Two unequal rooms joined by one door

The hard box 0 < x < 18, 0 < y < 12 has a thin hard wall at x = 10, open for 0 < y < 9. Bound the lowest levels of the continuum −∇².

Bounds, including those on the lowest level's shift, are rounded outwards (lower ones down, upper ones up). Gaps, percentages and the shift come from the printed numbers.

Without the wall, the first levels are 13π²/1296 = 0.09900 and 25π²/1296 = 0.1904. With the door shut, the first is 61π²/3600 = 0.16723. At energy E, the mode sin qy with q = mπ/12 has κ = √(q² − E), and with unit value at the wall and zero at both ends, its slope drops there by D = κ(coth 10κ + coth 8κ).

Weinstein's method lowers the levels by relaxing ψ = 0 on the wall to the single condition ∫gψ dy = 0. Take g = 12 on (9, 9.25) and 1 on (9.25, 12), so that G = ∫g sin qy dy = [12 cos(9q) − 11 cos(37q/4) − cos(12q)]/q. At E = 0.113:

m | κ | D | G | G²/D ≤
1 | 0.210858i | −0.15034 | 2.9983 | −59.79
2 | 0.401442 | 0.8045 | −4.652 | 26.91
3 | 0.7098 | 1.420 | 4.296 | 13.00
4 | 0.9918 | 1.984 | −2.268 | 2.60
5 | 1.265 | 2.530 | −0.291 | 0.04
6 | 1.5344 | 3.069 | 2.043 | 1.37
7 | 1.8015 | 3.603 | −2.155 | 1.29
8 | 2.067 | 4.134 | 0.704 | 0.12
9 | 2.332 | 4.664 | 1.402 | 0.43
10 | 2.5963 | 5.193 | −2.940 | 1.67

The later terms add at most 10.84, for a total of at most −1.52. A negative total means that the constraint removes the one level below E, so λ₁ ≥ 0.113. From above, let ψ solve −∇²ψ = Eψ in each room. Across the door it is piecewise linear, with 0 at the ends and 2 at 4.5 and 1 at 8.5. Its transform is F = [25/36 sin(9q/2) + 7/4 sin(17q/2) − 2 sin(9q)]/q². At E = 0.117:

m | κ | D | F | F²D ≤
1 | 0.22014i | −0.2031 | 8.984 | −16.39
2 | 0.3964 | 0.7945 | 2.921 | 6.78
3 | 0.7070 | 1.414 | −1.638 | 3.80
4 | 0.9898 | 1.980 | 0.165 | 0.06
5 | 1.2635 | 2.527 | −0.342 | 0.30
6 | 1.533 | 3.066 | −0.110 | 0.04
7 | 1.8004 | 3.601 | 0.680 | 1.67
8 | 2.0663 | 4.133 | −0.346 | 0.50
9 | 2.331 | 4.662 | −0.079 | 0.03
10 | 2.5956 | 5.191 | 0.154 | 0.13

The later terms add at most 2.59, for a total of at most −0.49. This has the sign of ∫|∇ψ|² − Eψ², so λ₁ ≤ 0.117. With several functions of each kind the sums become matrices, whose negative eigenvalues count the levels. The first row below starts afresh, with a constant g on each piece of wall and a single hat function in each door, and later rows subdivide these, most finely near the wall's tips.

functions g, ψ | λ₁ | λ₂ | λ₃ | λ₄ | λ₁'s gap/shift | time
1, 1 | 0.110 to 0.123 | 0.1916 to 0.1934 | 0.326 to 0.337 | 0.359 to 0.382 | 25% | 0.2 s
4, 3 | 0.1139 to 0.1164 | 0.1921 to 0.1926 | 0.3275 to 0.3358 | 0.3671 to 0.3737 | 4.7% | 0.1 s
8, 7 | 0.11414 to 0.11453 | 0.1921 to 0.1923 | 0.3275 to 0.3286 | 0.3675 to 0.3684 | 0.74% | 0.1 s
16, 15 | 0.114219 to 0.114260 | 0.1921 to 0.1922 | 0.3276 to 0.3278 | 0.3676 to 0.3678 | 0.077% | 0.2 s

The shift of λ₁ from the shut room is 0.05297 to 0.05302, and the table divides by the first. That is 78% of what removing the wall would give, with 75% of it open.